The ground-state spin of Cr₉ as a 9-site fragment of the triangular lattice

All 9 sites are Cr³⁺ (s = 3/2). H = Σ J Sᵢ·Sⱼ over 12 bonds (model values, cm⁻¹):
J = 4 on 1–2, 1–3, 2–3, 3–5, 3–6, 4–5, 4–8, 5–6, 5–8, 6–7, 6–9, 7–9
Without diagonalizing, which total spin from 1/2 to 27/2 has the least energy E(S)? M is the total Sᶻ.

Bounds are rounded outwards (lower ones down, upper ones up) unless marked “about”. Differences and the percentage come from the printed bounds.

Lieb–Mattis fails on the loop 1–2–3–1, with its 3 antiferromagnetic bonds. A best collinear state turns 2, 4, 6 down and frustrates 1–3, 3–5, 5–8, 7–9, for an energy −108 + 2×36 = −36 and |M| = 9/2. Others tie with it at |M| = 3/2. A matrix-product state certifies E(1/2) ≤ −76.989. Any sector with a lower bound above that is out.

Split H − 6M into solvable pieces, whose minima add up to a lower bound. S(A) sums the spins on the sites A. M′ is a piece's own M:
  2 S(1,2,3)² − 6M′ is least at spin 1/2: 2×0.75 − 6×(1/2) = −1.5; likewise S(4,5,8)² and S(6,7,9)²
  2 S(3,5,6)² is least at spin 1/2: 2×0.75 = 1.5
The pieces' fields total 6 on every site. Subtract the squares' s(s+1) terms, 90. The sum is −3×1.5 + 1.5 − 90 = −93, so at M = S, E(S) ≥ −93 + 6S. That reaches −76.989 at S ≈ 2.67, and excludes S ≥ 7/2.

A moment bound minimizes ⟨H⟩ requiring only ⟨O†O⟩ ≥ 0 for spin polynomials O of a given degree (at degree 3, scalars and vectors on connected sites), and that S² acts as S(S+1) in the moments used. Optimality adds two facts about a sector's lowest state: ⟨[H, Sᵢ·Sⱼ×Sₖ]⟩ = 0, and ⟨[O, [H, O]]⟩ ≥ 0 for O = Σ c Sᵢ·Sⱼ. Certified bounds on E(S) (costs are for S = 1/2), with a dash where one wasn't run:
S | multiplets | degree 1 (5 moments, <0.1 s) ≥ | degree 2 (52, <0.1 s) ≥ | + optimality (52, 0.2 s) ≥ | + degree 3 (144, 0.4 s) ≥ | trial ≤
1/2 | 2400 | −89.501 | −79.621 | −79.554 | −78.442 | −76.989
3/2 | 4269 | −87.501 | −77.462 | −77.311 | −76.063 | −74.967
5/2 | 5256 | −84.167 | −73.701 | – | – | –
The spins not listed are already excluded.

Degree 1 removes none; degree 2 removes S = 5/2; optimality removes none; degree 3 removes S = 3/2. E(1/2) is enclosed to 1.453 cm⁻¹ (1.9% of 76.989). So the ground state has S = 1/2, and not the collinear 3/2 or 9/2. The lowest level of another spin lies between −76.063 + 76.989 = 0.926 and −74.967 + 78.442 = 3.475 cm⁻¹ higher. In H − hM, no higher spin crosses before h = 0.926 cm⁻¹, about 0.99 T at g = 2 (0.9337 cm⁻¹ per tesla).

Uncertified, symmetrized ⟨Sᵢ·Sⱼ⟩ at S = 1/2 in the last relaxation (trial state in brackets), for one bond of each symmetry class: −2.27 (−2.75) on 1–2, −1.46 (−1.13) on 1–3, −1.35 (−1.41) on 3–5.